Building the Kantorovich potential of four electrons on 9 sites of a honeycomb lattice

A finite lattice model has four electrons, at most one per site. Along two unit vectors at 60°, the sites are A (2,0), B (2,1), C (3,1), D (0,2), E (1,2), F (1,3), G (2,3), H (0,4), J (2,4):

    A
     B C
  D E
     F G
    H   J

The Coulomb pair energy 120/r is rounded to w = 120, 69, 60, 45, 40, 35, 30 at squared distances r² = 1, 3, 4, 7, 9, 12, 16. The mean occupations are ρ = A 0.1, B 0.6, C 0.4, D 0.3, E 0.9, F 0.8, G 0.5, H 0.3, J 0.1. A plan is a mixture of configurations (lists of occupied sites) with these means, and V is the least mean repulsion of any plan. No quantum state with these occupations has less.

The pair energies are
    B   C  D   E   F   G   H   J
A 120  69 60  69  45  40  35  30
B     120 69 120  69  60  45  40
C         45  69  60  69  40  45
D            120  69  45  60  35
E                120  69  69  45
F                    120 120  69
G                         69 120
H                             60

Given any potential u on the sites, call a configuration's repulsion minus its sum of u its net energy. If c is the lowest of the 126 net energies, averaging gives V ≥ c + Σ u_i ρ_i. Start from u = 0. The lowest configuration is ACHJ, so V ≥ c = 69 + 35 + 30 + 40 + 45 + 60 = 279.

If every lowest configuration has at most k electrons in a set S, but ρ(S) > k, raising u on S by δ gains δ(ρ(S) − k), until a fuller configuration ties. Each step scans many sets for an S with a large gain. It lists the configurations that are lowest, then one that ties with them soonest and its present net energy.
1. S = BCEFG has ρ = 3.2 but gets 1 from ACHJ. ACFJ has 2 there, at 318, so δ = 39. Now u = (0, 39, 39, 0, 39, 39, 39, 0, 0), c = 240, V ≥ 364.8.
2. S = BEFG has ρ = 2.8 but gets at most 1 from ACFJ, ACHJ. ACEG has 2 there, at 385 − 39 − 39 − 39 = 268, so δ = 28. Now u = (0, 67, 39, 0, 67, 67, 67, 0, 0), c = 212, V ≥ 415.2.
3. S = DEFH has ρ = 2.3 but gets at most 2 from ACEG, ACFJ, CEGH. CDFH has 3 there, at 394 − 39 − 67 = 288, so δ = 76. Now u = (0, 67, 39, 76, 143, 143, 67, 76, 0), c = 60, V ≥ 438.
4. S = BEFG has ρ = 2.8 but gets at most 2 from CDFH, CEGH. BDFG has 3 there, at 432 − 67 − 76 − 143 − 67 = 79, so δ = 19. Now u = (0, 86, 39, 76, 162, 162, 86, 76, 0), c = 22, V ≥ 453.2.
5. S = ABCEF has ρ = 2.8 but gets 2 from BDFG, BEGH, CEGH. CEFH has 3 there, at 478 − 39 − 162 − 162 − 76 = 39, so δ = 17. Now u = (17, 103, 56, 76, 179, 179, 86, 76, 0), c = −12, V ≥ 466.8.
6. S = ABEF has ρ = 2.4 but gets at most 2 from BDFG, BEGH, CEFH, CEGH. ACEF has 3 there, at 432 − 17 − 56 − 179 − 179 = 1, so δ = 13. Now u = (30, 116, 56, 76, 192, 192, 86, 76, 0), c = −38, V ≥ 472.
7. S = BCEFG has ρ = 3.2 but gets 3 from ACEF, BDFG, BEGH, CEFH. BEFG has 4 there, at 558 − 116 − 192 − 192 − 86 = −28, so δ = 10. Now u = (30, 126, 66, 76, 202, 202, 96, 76, 0), c = −68, V ≥ 474.
8. S = DE has ρ = 1.2 but gets 1 from ACEF, BDFG, BEFG, BEGH, CEFH. CDEF has 2 there, at 483 − 66 − 76 − 202 − 202 = −63, so δ = 5. Now u = (30, 126, 66, 81, 207, 202, 96, 76, 0), c = −73, V ≥ 475.
9. S = J has ρ = 0.1 but gets none from ACEF, BDFG, BEFG, BEGH, CDEF, CEFH. BEFJ has 1 there, at 463 − 126 − 207 − 202 = −72, so δ = 1. Now u = (30, 126, 66, 81, 207, 202, 96, 76, 1), c = −73, V ≥ 475.1.

The lowest configurations can now be mixed into ρ, and such a plan attains the bound:
probability | configuration | repulsion | sum of u
0.2 | BEFG | 120 + 69 + 60 + 120 + 69 + 120 = 558 | 631
0.2 | BEGH | 120 + 60 + 45 + 69 + 69 + 69 = 432 | 505
0.2 | CDEF | 45 + 69 + 60 + 120 + 69 + 120 = 483 | 556
0.1 | ACEF | 69 + 69 + 45 + 69 + 60 + 120 = 432 | 505
0.1 | BDFG | 69 + 69 + 60 + 69 + 45 + 120 = 432 | 505
0.1 | BEFJ | 120 + 69 + 40 + 120 + 45 + 69 = 463 | 536
0.1 | CEFH | 69 + 60 + 40 + 120 + 69 + 120 = 478 | 551
Hence V = 0.2·558 + 0.2·432 + 0.2·483 + 0.1·432 + 0.1·432 + 0.1·463 + 0.1·478 = 475.1, which is 90.06 below the mean field, Σ_{i<j} w_ij ρ_i ρ_j = 565.16. Relative to that 90.06, the gap was 218% initially, 67% after step 2, 9.2% after step 5, 1.2% after step 7 and 0.11% after step 8.

A state with this density exceeds V by its mean net energy above c. The next configurations are AEFG (1 above), BEFH (5 above), CEFJ (5 above), CEFG (9 above), AEFJ (11 above) and CEGH (13 above). So any state with this density, quantum or classical, whose repulsion is at most 475.2 has at least 90% of its probability on the seven lowest ones.